Raising a lower bound a few operators at a time: 6 electrons in 6 orbitals of maleimide with its N–H10 bond stretched to 2.15 Å

Maleimide (C₄H₃NO₂, SMILES O=C1C=CC(=O)N1, with its heavy atoms numbered from the left), with its N–H10 bond stretched from 1.01 to 2.15 Å. Bond lengths in Å: O1–C2 1.20; C2–N 1.38. We keep 6 electrons in 6 localized RHF/6-31G orbitals, and freeze the other 44. Filled in the mean field: 1 = σ(C2–N), 2 = σ(N–H10), 3 = π(O1–C2). Empty: 4 = σ*(N–H10), 5 = π*(O1–C2), 6 = σ*(C2–N).

Let a_p and b_p remove an up and a down electron from orbital p, and E_pq = a_p†a_q + b_p†b_q. Then H = Σ h_pq E_pq + ½ Σ (pq|rs) (E_pq E_rs − δ_qr E_ps) is defined by these rounded integrals, with h_pq = h_qp and (pq|rs) = (qp|rs) = (rs|pq). Any others are set to zero. That can drop small repulsion integrals, apart from their mean field, which we add to h. With that and the rounding, this H is only a model of the active space. Energies are in millihartree.
h11 = −3173, h22 = −2525, h33 = −2221, h44 = −1824, h55 = −2024, h66 = −2082, h12 = −352, h14 = 139, h16 = 96, h24 = −425, h26 = 110, h35 = 123, h46 = 24
(11|11) = 739, (11|22) = 434, (11|33) = 335, (11|44) = 337, (11|55) = 446, (11|66) = 675, (22|22) = 577, (22|33) = 219, (22|44) = 461, (22|55) = 274, (22|66) = 419, (33|33) = 587, (33|44) = 187, (33|55) = 499, (33|66) = 379, (44|44) = 524, (44|55) = 222, (44|66) = 318, (55|55) = 533, (55|66) = 485, (66|66) = 675
(12|12) = 32, (13|13) = 7, (14|14) = 30, (15|15) = 20, (16|16) = 163, (24|24) = 150, (25|25) = 7, (26|26) = 24, (35|35) = 144, (36|36) = 10, (45|45) = 2, (46|46) = 15, (56|56) = 31
(11|12) = 76, (11|14) = −69, (11|16) = −36, (11|24) = 117, (11|26) = −48, (11|35) = −88, (11|46) = 11, (22|12) = 16, (22|14) = −2, (22|16) = −104, (22|24) = 127, (22|26) = −10, (22|35) = −30, (22|46) = 14, (33|12) = 25, (33|14) = −18, (33|16) = 66, (33|24) = 30, (33|26) = −9, (33|35) = 103, (33|46) = −13, (44|12) = −13, (44|14) = 30, (44|16) = −67, (44|24) = −22, (44|26) = −3, (44|35) = −19, (44|46) = 10, (55|12) = 32, (55|14) = −34, (55|16) = 78, (55|24) = 56, (55|26) = −16, (55|35) = −15, (55|46) = −10, (66|12) = 64, (66|14) = −62, (66|16) = −5, (66|24) = 121, (66|26) = −40, (66|35) = −83, (66|46) = 7
(12|14) = −4, (12|16) = −14, (12|24) = 28, (12|26) = −24, (12|35) = −6, (12|46) = −8, (13|15) = −11, (13|36) = 8, (13|56) = −14, (14|16) = 6, (14|24) = −35, (14|26) = −3, (14|35) = 12, (14|46) = −12, (15|36) = −12, (15|56) = 19, (16|24) = −49, (16|26) = 14, (16|35) = −26, (16|46) = −24, (24|26) = −10, (24|35) = −13, (24|46) = 9, (25|45) = 3, (25|56) = −4, (26|35) = 6, (26|46) = 10, (36|56) = −14, (45|56) = −3

E₀ is the lowest energy of this finite-basis H for 6 electrons with total spin 0. ⟨H⟩ is linear in the moments γ_pq = ⟨E_pq⟩ and Γ(pq|rs) = ⟨E_pq E_rs⟩ − δ_qr γ_ps, the spin-free one- and two-electron reduced density matrices (RDMs). As H is real, we can take the state to be real, with γ_pq = γ_qp and Γ(pq|rs) = Γ(rs|pq) = Γ(qp|sr). Minimizing ⟨H⟩ over all values of the moments that meet a chosen set of necessary conditions is a semidefinite program, and gives a lower bound (the variational 2-RDM method, or bootstrap).

Our operators are the excitations E_pq, the triplet excitations M_pq = √6 b_p†a_q, the singlet pairs S_pq = b_q a_p + b_p a_q, the triplet pairs T_pq = √6 a_q a_p, the hole pairs S† and T†, and c_p = √2 a_p and c†. The square roots only clear fractions. Averaging a state over all directions of its spin leaves γ and Γ unchanged, so we always do so, for trial states too. Then γ and Γ determine the averages of our operators' products. Normal ordering gives
⟨S_pq†S_rs⟩ = Γ(pr|qs) + Γ(ps|qr)
⟨T_pq†T_rs⟩ = Γ(pr|qs) − Γ(ps|qr)
For holes, add 2δ_pq w_rs + 2δ_rs w_pq − δ_ps w_rq − δ_rq w_ps to each Γ(pq|rs), where w = δ − γ.

The N-representability conditions that we impose are:
- Sum rules, two for the number of electrons and one for the total spin: Σ γ_pp = 6, Σ_r Γ(pq|rr) = 5γ_pq and Σ_r Γ(pr|rq) = −γ_pq.
- Box bounds: 0 ≤ γ_pp ≤ 2, 0 ≤ Γ(pp|qq) ≤ 4, and any other γ is within ±1 and Γ within ±2.
- ⟨A†A⟩ ≥ 0 for each single operator A above.
- The square O†O has ⟨O†O⟩ ≥ 0 for every real combination O of the operators in a chosen basis, so that their moment matrix ⟨A†B⟩ is positive semidefinite. It has a block for each type of operator, and the constant 1 counts as type E. Complete blocks give the P (S, T), Q (S†, T†) and G (E, M) conditions.

This H is small enough to diagonalize, so we do that first. To make a trial state, we take the main kets of the exact lowest state, and optimize and round their amplitudes. This trial state, which we don't normalize, gives an upper bound. In its kets, pq creates the singlet pair a_p†b_q† + a_q†b_p†, and pp creates a_p†b_p†.
ψ = 200|11 22 33⟩ − 47|11 33 44⟩ − 31|11 22 55⟩ − 17|12 33 44⟩ − 16|11 24 33⟩ − 14|22 33 66⟩ − 8|11 22 35⟩ + 8|11 44 55⟩ − 8|22 33 44⟩ + 6|14 22 33⟩ + 4|11 24 55⟩ + 4|16 24 33⟩ + 4|33 44 66⟩ + 3|11 24 35⟩ + 3|12 44 55⟩ + 2|11 35 44⟩ − 2|13 22 56⟩ − 2|14 22 35⟩ − 2|14 22 55⟩ − 2|16 22 33⟩ − 2|22 33 55⟩ + 2|22 55 66⟩ + |11 26 33⟩ − |11 26 35⟩ + |11 33 46⟩ − |11 33 66⟩ + |12 35 44⟩ + |16 22 35⟩ + |16 33 44⟩ + |22 44 55⟩ + |24 33 66⟩
Its energy is U ≈ −10143.382, and its correlation energy, counted from its first ket, is 82. The orbitals hold 1.97, 1.87, 1.95, 0.15, 0.05 and 0.01 electrons. By the gap we mean U minus the lower bound, and by a gain or loss a rise or fall of the lower bound. We also solve with complete blocks beforehand, and use that bound and E₀ to judge our progress and decide when to stop.

We start with these operators in the basis:
Complete blocks: E, M, T†
The bound is then −10158.57.

At each step we look for single operators or small groups that would rule out the current minimizer, and shortlist them, mainly by cheap estimates that use ψ. We try each candidate by solving again, and keep the one that raises the bound most per operator. Those that we show or work through are picked afterwards: the winner, and a sample that favours large gains and violations. Choices are made before rounding, and ties or very near ties are broken arbitrarily. Gains, losses and computed bounds follow from the rounded gaps, so a very small gain or loss shows as zero. Moments, matrix entries, weights and other diagnostics are each rounded from unrounded values, so they can disagree in the last digits, or show as zero when small. Numbers are computed in floating point unless they are called proved. Proved bounds are rounded outwards, and the windows between them come from the printed numbers, as do percentages. By the minimizer we mean the optimal moments, taken near their analytic centre if they aren't unique.

The dual solution is a certificate: it writes ⟨H⟩ as the bound plus nonnegative terms, such as weighted squares. A term's slack is its value in ψ, so the slacks add up to the gap and show where the bound, or ψ, falls short. In a tight certificate, an operator's square can therefore have a large weight only if the operator nearly annihilates ψ. A certificate's split into squares isn't unique, so squares that we quote in different places can come from different splits. If a square averages to −v at the minimizer, forcing it up to zero should raise the bound by about kv²/2, where k is its stiffness. A new operator often gains more than that, since it allows other squares too. One extra solve gives the stiffness of every square: 1/k = gᵀ(∇²Φ)⁻¹g, where g is the gradient of that average with respect to the independent moments, and Φ = −μ Σ log det is the interior-point solver's barrier, summed over the blocks and scalar inequalities, at the central path's point with μ = gap/200.

Step 1. The gap is 15.19. We try 12 candidates, and show 7.
(a) The minimizer has Γ(25|25) = −0.28 (0.00 in ψ; coefficient 7 in ⟨H⟩, counting every term with this moment) and Γ(14|14) = −0.19 (−0.07 in ψ; coefficient 30 in ⟨H⟩). For A = S22†, B = S11†, C = S44† and D = S55†,
⟨A†A⟩ = 4 − 4γ22 + 2Γ(22|22) = 0.19
⟨A†B⟩ = 2Γ(12|12) = 0.03, ⟨B†B⟩ = 4 − 4γ11 + 2Γ(11|11) = 0.04
⟨A†C⟩ = 2Γ(24|24) = −0.88, ⟨B†C⟩ = 2Γ(14|14) = −0.39, ⟨C†C⟩ = 4 − 4γ44 + 2Γ(44|44) = 3.56
⟨A†D⟩ = 2Γ(25|25) = −0.55, ⟨B†D⟩ = 2Γ(15|15) = −0.40, ⟨C†D⟩ = 2Γ(45|45) = 0.00, ⟨D†D⟩ = 4 − 4γ55 + 2Γ(55|55) = 3.87
So O = A + 0.8B + 0.3C + 0.2D has ⟨O†O⟩ = −0.32, against 0.16 in ψ.
Adding S11†, S22†, S44† and S55† would give the enlarged matrix the lowest eigenvalue −0.18, whose eigenvector's square has stiffness 140, which suggests a gain of 2.3. They gain 2.96.
(b) The minimizer has Γ(25|25) = −0.28 (0.00 in ψ; coefficient 7 in ⟨H⟩), γ22 = 1.867, γ44 = 0.17, γ55 = 0.06, Γ(22|22) = 1.828, Γ(24|24) = −0.440, Γ(44|44) = 0.13, Γ(45|45) = 0.00 and Γ(55|55) = 0.06. For O = S22† + 0.2 S44† + 0.1 S55†,
⟨O†O⟩ = [4 − 4γ22 + 2Γ(22|22)] + 0.04[4 − 4γ44 + 2Γ(44|44)] + 0.01[4 − 4γ55 + 2Γ(55|55)] + 0.8Γ(24|24) + 0.4Γ(25|25) + 0.08Γ(45|45) = 0.188 + 0.143 + 0.039 − 0.352 − 0.112 + 0.000 = −0.094, against 0.044 in ψ.
Adding S22†, S44† and S55† would give eigenvalue −0.10 and stiffness 290, so we expect 1.5. They gain 2.14.
Gains from other candidates: S22, S33, S44 and S55 → 1.33; S22, S33 and S55 → 1.33; S33† and S55† → 0.30; T15, T23, T25 and T36 → 0.09; T15, T25 and T36 → 0.06.
We keep S11†, S22†, S44† and S55†. The new certificate has S55† in the square of S22† + 0.97 S11† + 0.3 S44† + 0.1 S55†, with weight 17, and its cross terms with S55† supply all of the coefficient 7 of Γ(25|25) in ⟨H⟩.

Step 2. The gap is 12.23. We try 15 candidates, and show 7.
Slack in each block or other part of the certificate, leaving out any that rounds to zero: single operators 0.3, E 6.7, M 4.2, S† 1.0.
Terms with most slack, taking at most one from each block: the square of E56 − 0.78 E13 + 0.77 E15 − 0.65 E36 + … with weight 43 has 1.5; the square of S22† + 0.99 S11† + 0.3 S44† + 0.1 S55† with weight 16 has 1.0; the square of M16 + 0.92 M26 + 0.7 M22 + 0.62 M55 + … with weight 22 has 0.9.
(a) The minimizer has Γ(25|45) = −0.057 (0.00 in ψ; coefficient 6 in ⟨H⟩), Γ(22|44) = 0.08, Γ(23|43) = 0.01, Γ(24|42) = −0.02, Γ(33|33) = 1.91, Γ(35|35) = −0.32 and Γ(55|55) = 0.053. For O = S55 + 0.8 S24 + 0.2 S33,
⟨O†O⟩ = 2Γ(55|55) + 0.64[Γ(22|44) + Γ(24|42)] + 0.08Γ(33|33) + 3.2Γ(25|45) + 0.8Γ(35|35) + 0.64Γ(23|43) = 0.106 + 0.038 + 0.153 − 0.182 − 0.256 + 0.006 = −0.135, against 0.039 in ψ.
Adding S24, S33 and S55 would give eigenvalue −0.086 and stiffness 74, so we expect 0.27. They gain 0.27.
(b) The minimizer has Γ(15|15) = −0.17 (−0.02 in ψ; coefficient 20 in ⟨H⟩) and Γ(11|11) = 1.942 (1.952 in ψ). For A = S11†, B = S44†, C = S55† and D = S66†,
⟨A†A⟩ = 4 − 4γ11 + 2Γ(11|11) = 0.044
⟨A†B⟩ = 2Γ(14|14) = −0.23, ⟨B†B⟩ = 4 − 4γ44 + 2Γ(44|44) = 3.60
⟨A†C⟩ = 2Γ(15|15) = −0.34, ⟨B†C⟩ = 2Γ(45|45) = 0.02, ⟨C†C⟩ = 4 − 4γ55 + 2Γ(55|55) = 3.87
⟨A†D⟩ = 2Γ(16|16) = −0.36, ⟨B†D⟩ = 2Γ(46|46) = −0.01, ⟨C†D⟩ = 2Γ(56|56) = −0.01, ⟨D†D⟩ = 4 − 4γ66 + 2Γ(66|66) = 3.96
So O = A + 0.1B + 0.1C + 0.1D has ⟨O†O⟩ = −0.028, against 0.050 in ψ.
Adding S66† would give eigenvalue −0.053 and stiffness 2000, so we expect 2.8. It gains 2.45.
Gains from other candidates: S12† → 0.08; S14† → 0.39; S24† → 1.41; S24†, S33† and S66† → 4.45; S33† → 0.71.
We keep S66†, which puts a singlet pair into σ*(C2–N). To see why S11† and S66† go together, note that S11†|22 33 66⟩ = S66†|11 22 33⟩. These kets have amplitudes −14 and 200 in ψ, so they cancel in S11† + 0.07 S66†. Its square averages to 0.0066 in ψ, against 0.025 for S11† alone. The new certificate has S66† in the square of S11† + 0.39 S22† + 0.14 S44† + 0.1 S66† + …, with weight 70, and its cross terms with S66† supply 28 of the coefficient 163 of Γ(16|16) in ⟨H⟩.

Step 3. The gap is 9.78. We try 14 candidates, and show 7.
(a) The minimizer has Γ(25|45) = −0.059 (0.00 in ψ; coefficient 6 in ⟨H⟩), Γ(22|44) = 0.08, Γ(23|43) = 0.00, Γ(24|42) = −0.02, Γ(33|33) = 1.91, Γ(35|35) = −0.32 and Γ(55|55) = 0.054. For O = S55 + 0.8 S24 + 0.2 S33,
⟨O†O⟩ = 2Γ(55|55) + 0.64[Γ(22|44) + Γ(24|42)] + 0.08Γ(33|33) + 3.2Γ(25|45) + 0.8Γ(35|35) + 0.64Γ(23|43) = 0.108 + 0.038 + 0.153 − 0.189 − 0.256 + 0.000 = −0.146, against 0.039 in ψ.
Adding S24, S33 and S55 would give eigenvalue −0.091 and stiffness 76, so we expect 0.31. They gain 0.27.
(b) The minimizer has Γ(12|14) = −0.028 (−0.006 in ψ; coefficient −8 in ⟨H⟩). For A = S11†, B = S24† and C = S66†,
⟨A†A⟩ = 4 − 4γ11 + 2Γ(11|11) = 0.043
⟨A†B⟩ = 2Γ(12|14) = −0.057, ⟨B†B⟩ = 2 − γ22 − γ44 + Γ(22|44) + Γ(24|42) = 0.02
⟨A†C⟩ = 2Γ(16|16) = −0.33, ⟨B†C⟩ = 2Γ(26|46) = −0.03, ⟨C†C⟩ = 4 − 4γ66 + 2Γ(66|66) = 3.96
So O = A + 0.9B + 0.1C has ⟨O†O⟩ = −0.075, against 0.013 in ψ.
Adding S24† would give eigenvalue −0.056 and stiffness 750, so we expect 1.2. It gains 1.36.
(c) The minimizer has Γ(33|33) = 1.91 (1.94 in ψ). For A = S33† and B = S55†,
⟨A†A⟩ = 4 − 4γ33 + 2Γ(33|33) = 0.091
⟨A†B⟩ = 2Γ(35|35) = −0.642, ⟨B†B⟩ = 4 − 4γ55 + 2Γ(55|55) = 3.87
So O = A + 0.17B has ⟨O†O⟩ = −0.015, against 0.0015 in ψ.
Adding S33† would give eigenvalue −0.065 and stiffness 38, so we expect 0.08. It gains 0.73.
Gains from other candidates: S22, S24 and S55 → 0.15; S12† → 0.21; S14† → 0.62; T14, T16 and T24 → 0.14.
We keep S24†, which puts a singlet pair into σ(N–H10) and σ*(N–H10). Since S24† puts an electron into the nearly full σ(N–H10), it nearly annihilates ψ, and its square averages to only 0.029 there. The new certificate has S24† in the square of S22† + 0.63 S24† + 0.29 S11† + 0.2 S44† + …, with weight 53, and its cross terms with S24† supply 133 of the coefficient 254 of Γ(22|24) in ⟨H⟩.

Step 4. The gap is 8.42. We try 13 candidates, and show 6.
Slack by part: E 5.1, M 2.0, S† 1.3.
Terms with most slack: the square of E56 − 0.62 E36 + 0.49 E15 − 0.41 E31 + … with weight 55 has 1.3; the square of S11† + 0.9 S22† + 0.63 S24† + 0.21 S44† + … with weight 38 has 1.1; the square of M22 + 0.82 M44 + 0.8 M55 + 0.79 M33 + … with weight 39 has 0.5.
(a) The minimizer has Γ(36|36) = −0.14 (0.00 in ψ; coefficient 10 in ⟨H⟩) and Γ(33|33) = 1.916 (1.942 in ψ). For A = S33†, B = S11†, C = S55† and D = S66†,
⟨A†A⟩ = 4 − 4γ33 + 2Γ(33|33) = 0.095
⟨A†B⟩ = 2Γ(13|13) = 0.014, ⟨B†B⟩ = 4 − 4γ11 + 2Γ(11|11) = 0.04
⟨A†C⟩ = 2Γ(35|35) = −0.64, ⟨B†C⟩ = 2Γ(15|15) = −0.18, ⟨C†C⟩ = 4 − 4γ55 + 2Γ(55|55) = 3.87
⟨A†D⟩ = 2Γ(36|36) = −0.27, ⟨B†D⟩ = 2Γ(16|16) = −0.32, ⟨C†D⟩ = 2Γ(56|56) = −0.01, ⟨D†D⟩ = 4 − 4γ66 + 2Γ(66|66) = 3.96
So O = A + 0.6B + 0.2C + 0.1D has ⟨O†O⟩ = −0.071, against 0.022 in ψ.
Adding S33† would give eigenvalue −0.078 and stiffness 14, so we expect 0.04. It gains 0.64.
(b) The minimizer has Γ(36|36) = −0.14 (0.00 in ψ; coefficient 10 in ⟨H⟩), Γ(33|33) = 1.92, Γ(35|35) = −0.32, Γ(55|55) = 0.054, Γ(56|56) = −0.006 and Γ(66|66) = 0.013. For O = S55 + S66 + 0.2 S33,
⟨O†O⟩ = 2Γ(55|55) + 2Γ(66|66) + 0.08Γ(33|33) + 4Γ(56|56) + 0.8Γ(35|35) + 0.8Γ(36|36) = 0.108 + 0.026 + 0.154 − 0.024 − 0.256 − 0.112 = −0.104, against 0.033 in ψ.
Adding S33, S55 and S66 would give eigenvalue −0.051 and stiffness 300, so we expect 0.39. They gain 0.41.
Gains from other candidates: S12† → 0.19; S35† → 0.09; T14, T16 and T24 → 0.10; T14, T16 and T26 → 0.08.
We keep S33†, which puts a singlet pair into π(O1–C2). Note that S33†|11 22 55⟩ = S55†|11 22 33⟩. These kets have amplitudes −31 and 200 in ψ, so they cancel in S33† + 0.15 S55†. Its square averages to 0.0011 in ψ, against 0.10 for S33† alone. The new certificate has S33† in the square of S33† + 0.24 S11† + 0.18 S55† + 0.05 S66† + …, with weight 35, and its cross terms with S33† supply 25 of the coefficient 144 of Γ(35|35) in ⟨H⟩.

Step 5. The gap is 7.78. We try 13 candidates, and show 8.
(a) The minimizer has Γ(35|35) = −0.3220 (−0.305 in ψ; coefficient 144 in ⟨H⟩), Γ(33|33) = 1.930 and Γ(55|55) = 0.05318. For O = S55 + 0.17 S33,
⟨O†O⟩ = 2Γ(55|55) + 0.0578Γ(33|33) + 0.68Γ(35|35) = 0.10636 + 0.11155 − 0.21896 = −0.00105, against 0.0019 in ψ.
Adding S33 and S55 would give eigenvalue −0.0011 and stiffness 2400, so we expect less than 0.01. They gain 0.00.
(b) The minimizer has Γ(13|65) = 0.0036 (0.0004 in ψ; coefficient −28 in ⟨H⟩). For A = T16 and B = T35,
⟨A†A⟩ = Γ(11|66) − Γ(16|61) = 0
⟨A†B⟩ = Γ(13|65) − Γ(15|63) = 0.0044, ⟨B†B⟩ = Γ(33|55) − Γ(35|53) = 0
So O = A − B has ⟨O†O⟩ = −0.0088, against 0.0012 in ψ.
Adding T16 and T35 would give eigenvalue −0.0044 and stiffness 2700, so we expect 0.03. They gain 0.04.
(c) The minimizer has Γ(11|22) = 3.680 (3.695 in ψ) and Γ(15|25) = 0.028 (0.000 in ψ; coefficient 0 in ⟨H⟩). For A = S12†, B = S33†, C = S55† and D = S44†,
⟨A†A⟩ = 2 − γ11 − γ22 + Γ(11|22) + Γ(12|21) = 0.023
⟨A†B⟩ = 2Γ(13|23) = 0.0024, ⟨B†B⟩ = 4 − 4γ33 + 2Γ(33|33) = 0.112
⟨A†C⟩ = 2Γ(15|25) = 0.056, ⟨B†C⟩ = 2Γ(35|35) = −0.644, ⟨C†C⟩ = 4 − 4γ55 + 2Γ(55|55) = 3.86
⟨A†D⟩ = 2Γ(14|24) = 0.310, ⟨B†D⟩ = 2Γ(34|34) = 0.015, ⟨C†D⟩ = 2Γ(45|45) = 0.03, ⟨D†D⟩ = 4 − 4γ44 + 2Γ(44|44) = 3.64
So O = A − 0.7B − 0.12C − 0.1D has ⟨O†O⟩ = −0.014, against 0.0034 in ψ.
Adding S12† would give eigenvalue −0.014 and stiffness 350, so we expect 0.03. It gains 0.26.
Gains from other candidates: S22, S44 and S66 → 0.03; S33, S55 and S66 → 0.20; S16† → 0.03; S26† → 0.04; S35† → 0.13.
We keep S12†, which puts a singlet pair into σ(C2–N) and σ(N–H10). Since S12† puts an electron into the nearly full σ(C2–N), it nearly annihilates ψ, and its square averages to only 0.028 there. The new certificate has S12† in the square of S11† − 0.97 S22† + 0.96 S12† − 0.44 S24† + …, with weight 22, and its cross terms with S12† supply 83 of the coefficient 152 of Γ(11|12) in ⟨H⟩.

Step 6. The gap is 7.52. We try 19 candidates, and show 7.
The off-diagonal moments that lower the minimizer's energy most, relative to ψ, are γ24 = −0.105 (−0.110 in ψ; coefficient −850 in ⟨H⟩), Γ(16|16) = −0.153 (−0.137 in ψ; coefficient 163 in ⟨H⟩) and Γ(35|35) = −0.321 (−0.305 in ψ; coefficient 144 in ⟨H⟩).
Gains from some candidates: S33 and S55 → 0.00; S33, S55 and S66 → 0.17; S35 and S66 → 0.00; S35† → 0.16; S46† → 0.06; T16, T24 and T35 → 0.07; T16 and T35 → 0.06.
A larger group can help where its members can't. So when progress is slow, we may also add many of a block's operators at once, and repeatedly drop those that the certificate needs least. Of the groups along the way that are small enough for one step (never over 14) and keep over 15% of the gain that the pruning starts with, we take the one that gains most per operator. Blocks that are hardly violated or lack fewer than four operators are left out. A dash means that the operators added gain too little to be worth pruning, or that pruning left no such group.
block | lowest eigenvalue if complete | missing operators | gain from all | group left by pruning | its gain | per operator
S | −0.093 | 21 | 2.09 | S11, S12, S14, S16, S22, S24, S33, S35, S44, S55, S66 | 1.98 | 0.18
S† | −0.026 | 13 | 0.44 | S26†, S35† | 0.22 | 0.11
T | −0.0075 | 15 | 0.27 | – | – | –
We keep S11, S12, S14, S16, S22, S24, S33, S35, S44, S55 and S66.

With 19 operators added, the bound is −10148.92 and the gap is 5.54. We stop here, because little is left to gain in this way.

To judge what completing one block would gain, we can add up kv²/2 over the negative eigenvectors that it would have at the last minimizer:
block | lowest eigenvalue | Σ kv²/2 | gain
S | −0.016 | 0.10 | 0.11
S† | −0.028 | 0.17 | 0.43
T | −0.0071 | 0.05 | 0.12
Completing every block, which gives all of P, Q and G, would leave a gap of 4.90. Adding the T1 and T2 conditions as well, ⟨O†O + OO†⟩ ≥ 0 for every cubic O, would leave 0.851.

Call an orbital full if it holds over 1.5 electrons in ψ, empty if under 0.5, and otherwise half-full. This is what the bound loses when a whole class of operators is taken out of the basis, leaving aside the constant and any linear operators:
block | takes electrons from | puts them into | operators | loss
E | full | full | 9 | 114.9
E | empty | full | 9 | 138.2
E | full | empty | 9 | 86.6
E | empty | empty | 9 | 101.9
M | full | full | 9 | 0.90
M | empty | full | 9 | 5.33
M | full | empty | 9 | 3.72
M | empty | empty | 9 | 1.30
S | full, full | – | 4 | 1.82
S | empty, full | – | 4 | 0.92
S | empty, empty | – | 3 | 1.98
S† | – | full, full | 4 | 2.81
S† | – | empty, full | 1 | 0.74
S† | – | empty, empty | 3 | 1.91
T† | – | full, full | 3 | 0.01
T† | – | empty, full | 9 | 0.24
T† | – | empty, empty | 3 | 0.00

A cheaper search takes the candidate with the highest score per operator at each step, without trying the others. Let −v be the lowest eigenvalue that the candidate's block would have at the minimizer, and s the average in ψ of that eigenvector's square. To offset the factors √6, we divide the violations in blocks M, T and T† by 3 before comparing them. From the same start, each score picks up to 19 operators, and stops sooner if it finds no candidate that fits. These are its picks, and the gap after each:
By the violation v: S11†, S22†, S44† and S55† → 12.23; S33† → 11.52; S66† → 9.05; S24† → 7.78; S35† → 7.65; S12† → 7.36; S11, S33, S55 and S66 → 6.90; S24 → 6.88; S22 and S44 → 6.16; S35 → 6.05; S12 → 5.90; S26 → 5.77.
By the relative violation v/(v + s): S22† and S44† → 14.46; S24† → 13.79; S35† → 13.64; S11† → 12.77; S66† → 11.21; S12† → 11.13; S55† → 8.12; S33† → 7.36; S16† → 7.29; S46† → 7.22; T16 and T35 → 7.14; T14 → 7.09; T24 → 7.04; S14† → 6.98; T46 → 6.98; S26† → 6.92; T26 → 6.89.
By their product v²/(v + s): S22, S33, S44 and S55 → 13.86; S24 → 13.62; S11 and S66 → 9.63; S24†, S33† and S55† → 9.19; S22† and S44† → 7.78; S11† → 6.89; S35 → 6.74; S35† → 6.68; S26 → 6.52; S12 → 6.31; S66† → 5.86; S46 → 5.82.
By the estimate kv²/2, capped at gap × v/(v + s): S11†, S22†, S44† and S55† → 12.23; S66† → 9.78; S24† → 8.42; S11, S33, S55 and S66 → 7.52; S22 → 7.18; S35 → 7.06; S26 → 6.93; S24 → 6.71; S44 → 6.32; S33† → 6.01; S16 → 5.83; S16† → 5.67; S26† → 5.55.
The search above, which also added many operators at once and pruned them, left 5.54 after 19 operators.

The sum-of-squares certificate for the conditions that we chose, rounded to rational numbers and verified in exact arithmetic, proves E₀ ≥ −10148.93. These are some of its main squares:
weight | operator | slack
515 | E16 + 0.18 E55 + 0.17 E26 + 0.17 E33 + … | 0.4
369 | E33 + 0.88 E55 + 0.63 E44 − 3.01 + … | 0.8
190 | E44 + 0.89 E22 − 0.39 E21 − 2.11 + … | 0.5
97 | E24 + 0.31 E46 + 0.25 E22 − 0.42 + … | 0.4
45 | S22† + 0.76 S24† + 0.27 S11† + 0.2 S44† + … | 0.2
39 | S44 − 0.51 S24 + 0.2 S22 + 0.19 S14 + … | 0.1
The sum E33 + E55 counts the electrons in π(O1–C2) and π*(O1–C2) together, and that number fluctuates much less than its parts: its variance is 0.0004 in ψ, against 0.10 for E55 alone.

With the trial state, we have proved −10148.93 ≤ E₀ ≤ −10143.38, a window of 5.55, or 6.8% of ψ's correlation energy. Our earlier diagonalization gave E₀ ≈ −10144.16, so the lower bound is off by 4.77 and the upper by 0.78.